Kerr modes with frequency doubling on a tetrahedron

The a are boson annihilation operators, with no limit on the numbers n = a†a. Enclose the lowest eigenvalue E₀ of
  (a) H = 2a₁†a₁ + 2a₂†a₂ + 2a₃†a₃ + 2a₄†a₄ + 3a₁†²a₁² + 3a₂†²a₂² + 3a₃†²a₃² + 3a₄†²a₄² − (3a₁² + 3a₂² + 3a₃² + 3a₄² + 4a₂†²a₁ + 4a₃†²a₁ + 4a₄†²a₁ + 4a₃†²a₂ + 4a₄†²a₂ + 4a₄†²a₃ + h.c.)
  (b) H = −4a₁†a₁ − 4a₂†a₂ − 4a₃†a₃ − 4a₄†a₄ + 3a₁†²a₁² + 3a₂†²a₂² + 3a₃†²a₃² + 3a₄†²a₄² − (6a₁² + 6a₂² + 6a₃² + 6a₄² + a₂†²a₁ + a₃†²a₁ + a₄†²a₁ + a₃†²a₂ + a₄†²a₂ + a₄†²a₃ + h.c.)
  (c) H = 2a₁†a₁ + 2a₂†a₂ + 2a₃†a₃ + 2a₄†a₄ + 2a₁†²a₁² + 2a₂†²a₂² + 2a₃†²a₃² + 2a₄†²a₄² − (6a₁² + 6a₂² + 6a₃² + 6a₄² + 3a₂†²a₁ + 3a₃†²a₁ + 3a₄†²a₁ + 3a₃†²a₂ + 3a₄†²a₂ + 3a₄†²a₃ + h.c.)

Bounds are rounded outwards (lower ones down, upper ones up). Percentages come from the rounded numbers as printed.

(a) With |A|² = A†A, put each term that changes the n's into a square:
  (4/3)|3a₁ − a₂²|² = 12a₁†a₁ + (4/3)a₂†²a₂² − (4a₂†²a₁ + h.c.)
  |4a₁ − a₃²|² = 16a₁†a₁ + a₃†²a₃² − (4a₃†²a₁ + h.c.)
  (2/3)|6a₁ − a₄²|² = 24a₁†a₁ + (2/3)a₄†²a₄² − (4a₄†²a₁ + h.c.)
  |4a₂ − a₃²|² = 16a₂†a₂ + a₃†²a₃² − (4a₃†²a₂ + h.c.)
  |4a₂ − a₄²|² = 16a₂†a₂ + a₄†²a₄² − (4a₄†²a₂ + h.c.)
  |4a₃ − a₄²|² = 16a₃†a₃ + a₄†²a₄² − (4a₄†²a₃ + h.c.)
  (1/3)|−9 + a₁²|² = 27 + (1/3)a₁†²a₁² − (3a₁² + h.c.)
  (3/10)|−10 + a₂²|² = 30 + (3/10)a₂†²a₂² − (3a₂² + h.c.)
  (3/10)|−10 + a₃²|² = 30 + (3/10)a₃†²a₃² − (3a₃² + h.c.)
  (1/3)|−9 + a₄²|² = 27 + (1/3)a₄†²a₄² − (3a₄² + h.c.)
Since a†²a² = n(n − 1), what is left is −114 and a function of each whole number n:
  (8/3)n₁(n₁ − 1) − 50n₁ ≥ −260, at n₁ = 10
  (41/30)n₂(n₂ − 1) − 30n₂ ≥ −539/3, at n₂ = 11
  (7/10)n₃(n₃ − 1) − 14n₃ ≥ −77, at n₃ = 10
  2n₄ ≥ 0, at n₄ = 0
The squares are nonnegative, so adding all this gives E₀ ≥ −1892/3 ≥ −630.6667.

For an upper bound, take coherent states with α = (3, 3.2, 3.4, 3.6), which replace each a and a† by its α. Then ⟨H⟩ = 2·9 + 2·10.24 + 2·11.56 + 2·12.96 + 3·81 + 3·104.8576 + 3·133.6336 + 3·167.9616 − 6·9 − 6·10.24 − 6·11.56 − 6·12.96 − 8·30.72 − 8·34.68 − 8·38.88 − 8·36.992 − 8·41.472 − 8·44.064 = −527.1456.

Hence −630.6667 ≤ E₀ ≤ −527.1456, a gap of 20% of the trial energy's depth below the vacuum (at 0).

(b) Take
  (1/2)|2a₁ − a₂²|² = 2a₁†a₁ + (1/2)a₂†²a₂² − (a₂†²a₁ + h.c.)
  (1/2)|2a₁ − a₃²|² = 2a₁†a₁ + (1/2)a₃†²a₃² − (a₃†²a₁ + h.c.)
  (1/3)|3a₁ − a₄²|² = 3a₁†a₁ + (1/3)a₄†²a₄² − (a₄†²a₁ + h.c.)
  (1/2)|2a₂ − a₃²|² = 2a₂†a₂ + (1/2)a₃†²a₃² − (a₃†²a₂ + h.c.)
  (1/2)|2a₂ − a₄²|² = 2a₂†a₂ + (1/2)a₄†²a₄² − (a₄†²a₂ + h.c.)
  (1/2)|2a₃ − a₄²|² = 2a₃†a₃ + (1/2)a₄†²a₄² − (a₄†²a₃ + h.c.)
  (3/2)|−4 + a₁²|² = 24 + (3/2)a₁†²a₁² − (6a₁² + h.c.)
  (3/2)|−4 + a₂²|² = 24 + (3/2)a₂†²a₂² − (6a₂² + h.c.)
  (1/3)|−9 + 2a₃²|² = 27 + (4/3)a₃†²a₃² − (6a₃² + h.c.)
  (6/5)|−5 + a₄²|² = 30 + (6/5)a₄†²a₄² − (6a₄² + h.c.)
What is left is −105 and
  (3/2)n₁(n₁ − 1) − 11n₁ ≥ −26, at n₁ = 4
  n₂(n₂ − 1) − 8n₂ ≥ −20, at n₂ = 4
  (2/3)n₃(n₃ − 1) − 6n₃ ≥ −50/3, at n₃ = 5
  (7/15)n₄(n₄ − 1) − 4n₄ ≥ −32/3, at n₄ = 5
So E₀ ≥ −535/3 ≥ −178.3334.

For an upper bound, take coherent states with α = (2, 2, 2, 2). Then ⟨H⟩ = −4·4 − 4·4 − 4·4 − 4·4 + 3·16 + 3·16 + 3·16 + 3·16 − 12·4 − 12·4 − 12·4 − 12·4 − 2·8 − 2·8 − 2·8 − 2·8 − 2·8 − 2·8 = −160.

Hence −178.3334 ≤ E₀ ≤ −160, a gap of 11% of the trial energy's depth below the vacuum (at 0).

(c) Take
  (3/4)|4a₁ − a₂²|² = 12a₁†a₁ + (3/4)a₂†²a₂² − (3a₂†²a₁ + h.c.)
  (1/2)|6a₁ − a₃²|² = 18a₁†a₁ + (1/2)a₃†²a₃² − (3a₃†²a₁ + h.c.)
  (1/2)|6a₁ − a₄²|² = 18a₁†a₁ + (1/2)a₄†²a₄² − (3a₄†²a₁ + h.c.)
  (1/2)|6a₂ − a₃²|² = 18a₂†a₂ + (1/2)a₃†²a₃² − (3a₃†²a₂ + h.c.)
  (1/2)|6a₂ − a₄²|² = 18a₂†a₂ + (1/2)a₄†²a₄² − (3a₄†²a₂ + h.c.)
  (1/2)|6a₃ − a₄²|² = 18a₃†a₃ + (1/2)a₄†²a₄² − (3a₄†²a₃ + h.c.)
  (1/2)|−12 + a₁²|² = 72 + (1/2)a₁†²a₁² − (6a₁² + h.c.)
  (1/2)|−12 + a₂²|² = 72 + (1/2)a₂†²a₂² − (6a₂² + h.c.)
  (1/2)|−12 + a₃²|² = 72 + (1/2)a₃†²a₃² − (6a₃² + h.c.)
  (1/2)|−12 + a₄²|² = 72 + (1/2)a₄†²a₄² − (6a₄² + h.c.)
What is left is −288 and
  (3/2)n₁(n₁ − 1) − 46n₁ ≥ −376, at n₁ = 16
  (3/4)n₂(n₂ − 1) − 34n₂ ≥ −805/2, at n₂ = 23
  (1/2)n₃(n₃ − 1) − 16n₃ ≥ −136, at n₃ = 16
  2n₄ ≥ 0, at n₄ = 0
So E₀ ≥ −2405/2 = −1202.5.

For an upper bound, take coherent states with α = (3.5, 4, 4, 4.5). Then ⟨H⟩ = 2·12.25 + 2·16 + 2·16 + 2·20.25 + 2·150.0625 + 2·256 + 2·256 + 2·410.0625 − 12·12.25 − 12·16 − 12·16 − 12·20.25 − 6·56 − 6·56 − 6·70.875 − 6·64 − 6·81 − 6·81 = −954.

Hence −1202.5 ≤ E₀ ≤ −954, a gap of 26% of the trial energy's depth below the vacuum (at 0).